Proving Temple's hypothesis for ¹A₁, ³T₂ and ¹T₂ in two electrons on five charges 5/4 (centred tetrahedron, R = 1.5 bohr)

Two electrons move in the continuum around fixed point charges: X(2), X(3), X(4) and X(5) form a regular tetrahedron, at a distance R from X(1) at its centre, where R = 1.5. In atomic units Ĥ = h₁ + h₂ + 1/r₁₂, with h = −∇²/2 − (5/4)/r_X(1) − (5/4)/r_X(2) − (5/4)/r_X(3) − (5/4)/r_X(4) − (5/4)/r_X(5). Energies omit the Coulomb energy among the centres, 4·(25/16)/1.5 + 6·(25/16)/2.4495 ≈ 7.994. The point group is Td, with X(1) at (0, 0, 0) and X(2) at (0.87, 0.87, 0.87) and the others placed by symmetry. In each of the sectors ¹A₁ (totally symmetric), ³T₂ (transforming like z) and ¹T₂, the levels are E₀ ≤ E₁ ≤ …, with each multiplet counted once. How much repulsion must a bound on E₁ keep for Temple's inequality to bound E₀?

Bounds are rounded outwards (lower ones and ρ down, upper ones up). Gaps and widths come from the printed numbers, and the gaps are rounded up.

For a normalized ψ of K symmetrized correlated Gaussians, λ = ⟨Ĥ⟩ is an upper bound and r = (Ĥ − λ)ψ is the residual. If λ < ρ ≤ E₁, then (Ĥ − E₀)(Ĥ − ρ) ≥ 0, which gives Temple's E₀ ≥ λ − ‖r‖²/(ρ − λ). Even with half its kinetic energy, h is certified to stay above −5.1. So with T the electrons' kinetic energy and any s > 0, Ĥ + c ≥ (T + s)/2 for c = 10.2 + s/2. Dividing the product by Ĥ + c discounts the residual's short wavelengths, and gives the weighted bound E₀ ≥ λ − μ(ρ + c)/(ρ − λ) for a certified μ ≥ 2⟨r|(T + s)⁻¹|r⟩. Both norms are rounded up far enough to cover the rounding of λ.

The states of h below −1 are counted by the eigenvalues above 1 of its Birman–Schwinger kernel. Expanding that in 1425 Sturmians, with a bound on the rest, shows that eigenvalue number 27 is at most 0.954, so there are only 26: 4×a₁ + 5×t₂ + 2×e + t₁. Gaussian orbitals |i⟩ approximate those, and 2×t₂ + 2×a₁ + e more, marked °, allow for correlation. Bounds on their residuals prove h ≥ Σ eᵢ|i⟩⟨i| − 1(1 − P), where P projects on all 36. These are the main ones used below, with their radius about the centre of charge, their mean inverse distance from each kind of centre (which shows where they sit) and their e:

orbital | √⟨r²⟩ | ⟨1/r_X(1)⟩ | ⟨1/r_X(2)⟩ | e
1a₁ | 1.10 | 1.41 | 0.68 | −4.056
1t₂ | 1.67 | 0.72 | 0.70 | −2.950
2a₁ | 2.00 | 0.99 | 0.58 | −2.322
2t₂ | 2.13 | 0.56 | 0.53 | −1.948
3t₂ | 3.2 | 0.44 | 0.38 | −1.490
3a₁ | 3.1 | 0.44 | 0.44 | −1.423
4a₁ | 3.5 | 0.44 | 0.35 | −1.219
1t₁ | 3.2 | 0.37 | 0.37 | −1.195
5t₂ | 4.0 | 0.32 | 0.31 | −1.094
6a₁° | 2.6 | 1.43 | 0.52 | −0.545
7t₂° | 3.1 | 0.54 | 0.58 | −0.490

Without repulsion a configuration has its bare energy, the sum of its e. A state with an electron outside P is only known to lie above −4.056 − 1 = −5.056, a ceiling on every bound from these orbitals. Bazley's projection restores part of the repulsion: by Cauchy–Schwarz, 1/r₁₂ is at least the operator that is (Q r₁₂ Q)⁻¹ on a set Q of configurations and 0 elsewhere, so that replacement lowers every level. A bound is set either by an eigenvalue of the matrix inside Q or by something left outside. Q starts from the lowest two configurations. Each later step adds the lowest one outside if that holds the bound down, and otherwise the one that gains most at that step. The first few give a certificate: with their bare energies D on a diagonal and a rounded matrix M ≥ Q r₁₂ Q, completing squares in D + M⁻¹ − x leaves as many negative ones as there are eigenvalues below x. That is done with the exact M⁻¹ and shown rounded, without terms under 0.0005, and rounding M and x can leave it a little below the table's row for the same configurations. The conclusions use each table's last row, and not these short certificates. Each table also shows how far below λ the two bounds on E₀ fall with that ρ, rounded up.

¹A₁ has 6·7/2 (a₁⊗a₁) + 7·8/2 (t₂⊗t₂) + 3·4/2 (e⊗e) + 1·2/2 (t₁⊗t₁) = 56 configurations. With K = 64 (64 s), λ = −7.2828915, ‖r‖² = 0.0865, s = 2, c = 11.2 and μ = 2.34×10⁻⁵.

added to Q | its bare energy | ρ set by | ρ | ρ − λ | Temple gap | weighted gap
nothing |  | 1a₁ 2a₁ | −6.378 | 0.9048915 | 0.0956 | 0.0001247
(1a₁)² | −4.056 − 4.056 = −8.112 | 1a₁ 2a₁ | −6.378 | 0.9048915 | 0.0956 | 0.0001247
1a₁ 2a₁ | −4.056 − 2.322 = −6.378 | (1t₂)² | −5.900 | 1.3828915 | 0.0626 | 0.0000897
(1t₂)² | −2.950 − 2.950 = −5.900 | Q's matrix | −5.825 | 1.4578915 | 0.0594 | 0.0000863
(2a₁)² | −2.322 − 2.322 = −4.644 | Q's matrix | −5.813 | 1.4698915 | 0.0589 | 0.0000858
1a₁ 4a₁ | −4.056 − 1.219 = −5.275 | Q's matrix | −5.801 | 1.4818915 | 0.0584 | 0.0000853
1a₁ 6a₁° | −4.056 − 0.545 = −4.601 | Q's matrix | −5.784 | 1.4988915 | 0.0578 | 0.0000846
all 56 |  | Q's matrix | −5.734 | 1.5488915 | 0.0559 | 0.0000826

Dropping the repulsion already gives ρ > λ. For the first three, with x = −5.826:

rows of M | rows of M⁻¹, to four decimals | diagonal of D + M⁻¹ − x
1.424  −0.468  0.353 | 0.7807  0.1555  −0.1105 | −1.5053
−0.468  2.023  −0.460 | 0.1555  0.5550  0.1085 | 0.0030
0.353  −0.460  1.847 | −0.1105  0.1085  0.5896 | 0.5156

The quadratic form is about −1.505(v₁ − 0.103v₂ + 0.073v₃)² + 0.524(v₃ + 0.185v₂)² + 0.0010v₂². Outside Q nothing is below 1a₁ 3a₁ at −5.479, so E₁ ≥ −5.826, against the table's −5.825.

³T₂ has 6·7 (a₁⊗t₂) + 7·6/2 (t₂⊗t₂) + 7·3 (t₂⊗e) + 7·1 (t₂⊗t₁) + 3·1 (e⊗t₁) = 94 configurations. With K = 128 (90 s), λ = −6.4721679, ‖r‖² = 0.0465, s = 2, c = 11.2 and μ = 1.14×10⁻⁵.

added to Q | its bare energy | ρ set by | ρ | ρ − λ | Temple gap | weighted gap
nothing |  | 1a₁ 2t₂ | −6.004 | 0.4681679 | 0.0994 | 0.0001266
1a₁ 1t₂ | −4.056 − 2.950 = −7.006 | 1a₁ 2t₂ | −6.004 | 0.4681679 | 0.0994 | 0.0001266
1a₁ 2t₂ | −4.056 − 1.948 = −6.004 | Q's matrix | −5.564 | 0.9081679 | 0.0513 | 0.0000708
1a₁ 5t₂ | −4.056 − 1.094 = −5.150 | Q's matrix | −5.557 | 0.9151679 | 0.0509 | 0.0000703
1a₁ 7t₂° | −4.056 − 0.490 = −4.546 | Q's matrix | −5.551 | 0.9211679 | 0.0505 | 0.0000700
2a₁ 2t₂ | −2.322 − 1.948 = −4.270 | Q's matrix | −5.548 | 0.9241679 | 0.0504 | 0.0000698
1t₂ 1t₁ | −2.950 − 1.195 = −4.145 | 1a₁ 3t₂ | −5.546 | 0.9261679 | 0.0503 | 0.0000696
all 94 |  | Q's matrix | −5.533 | 0.9391679 | 0.0496 | 0.0000688

Dropping the repulsion already gives ρ > λ. For the first three, with x = −5.56:

rows of M | rows of M⁻¹, to four decimals | diagonal of D + M⁻¹ − x
2.07  −0.01  0.04 | 0.4832  0.0011  −0.0048 | −0.9628
−0.01  2.28  −0.47 | 0.0011  0.4497  0.0538 | 0.0057
0.04  −0.47  3.93 | −0.0048  0.0538  0.2609 | 0.6709

The quadratic form is about −0.963(v₁ − 0.001v₂ + 0.005v₃)² + 0.671(v₃ + 0.080v₂)² + 0.0014v₂². Outside Q nothing is below 1a₁ 3t₂ at −5.546, so E₁ ≥ −5.56, against the table's −5.557.

¹T₂ has 6·7 (a₁⊗t₂) + 7·8/2 (t₂⊗t₂) + 7·3 (t₂⊗e) + 7·1 (t₂⊗t₁) + 3·1 (e⊗t₁) + 1·2/2 (t₁⊗t₁) = 102 configurations. With K = 128 (94 s), λ = −6.310680, ‖r‖² = 0.0633, s = 2, c = 11.2 and μ = 2.09×10⁻⁵.

added to Q | its bare energy | ρ set by | ρ | ρ − λ | Temple gap | weighted gap
nothing |  | 1a₁ 2t₂ | −6.004 | 0.306680 | 0.207 | 0.000355
1a₁ 1t₂ | −4.056 − 2.950 = −7.006 | 1a₁ 2t₂ | −6.004 | 0.306680 | 0.207 | 0.000355
1a₁ 2t₂ | −4.056 − 1.948 = −6.004 | (1t₂)² | −5.900 | 0.410680 | 0.155 | 0.000270
(1t₂)² | −2.950 − 2.950 = −5.900 | Q's matrix | −5.569 | 0.741680 | 0.0854 | 0.000159
1a₁ 5t₂ | −4.056 − 1.094 = −5.150 | Q's matrix | −5.563 | 0.747680 | 0.0847 | 0.000158
1a₁ 7t₂° | −4.056 − 0.490 = −4.546 | Q's matrix | −5.558 | 0.752680 | 0.0841 | 0.000157
2a₁ 2t₂ | −2.322 − 1.948 = −4.270 | Q's matrix | −5.554 | 0.756680 | 0.0837 | 0.000156
all 102 |  | Q's matrix | −5.537 | 0.773680 | 0.0819 | 0.000153

Dropping the repulsion already gives ρ > λ. For the first three, with x = −5.569:

rows of M | rows of M⁻¹, to four decimals | diagonal of D + M⁻¹ − x
1.658  −0.097  0.337 | 0.6245  0.0113  −0.1017 | −0.8125
−0.097  2.214  −0.349 | 0.0113  0.4645  0.0780 | 0.0295
0.337  −0.349  2.030 | −0.1017  0.0780  0.5229 | 0.1919

The quadratic form is about −0.813(v₁ − 0.014v₂ + 0.125v₃)² + 0.205(v₃ + 0.374v₂)² + 0.0010v₂². Outside Q nothing is below 1a₁ 3t₂ at −5.546, so E₁ ≥ −5.569.

Below, E₀ is enclosed by λ and the smallest gap. Separate Ritz calculations bound E₁ from above. The width of E₀'s enclosure is given relative to the ionization energy (the ion's ground energy, from a separate trial function, less this level's upper bound: −4.056 + 7.282 = 3.226 for ¹A₁, −4.056 + 6.472 = 2.416 for ³T₂, −4.056 + 6.310 = 2.254 for ¹T₂).

sector | leading configurations of E₀ → E₁ (uncertified) | E₀ | width | E₁ | E₁ − E₀
¹A₁ | (1a₁)² (96%) → 1a₁ 2a₁ (86%) | [−7.2829741, −7.2828915] | 0.0026% | [−5.734, −5.693] | [1.548, 1.590]
³T₂ | 1a₁ 1t₂ (99%) → 1a₁ 2t₂ (97%) | [−6.4722367, −6.4721679] | 0.0028% | [−5.533, −5.517] | [0.939, 0.956]
¹T₂ | 1a₁ 1t₂ (95%) → 1a₁ 2t₂ (81%) | [−6.310833, −6.310680] | 0.0068% | [−5.537, −5.520] | [0.773, 0.791]

The second Ritz value of ψ's Gaussians, −5.652 in ¹A₁, −5.427 in ³T₂ and −5.434 in ¹T₂, is above E₁ and would be a false ρ. The lowest triplet is ³T₂, as the same methods give ³A₁ ≥ −5.877, ³T₁ ≥ −5.444, ³E ≥ −5.391 and at least −5.056 in every other sector.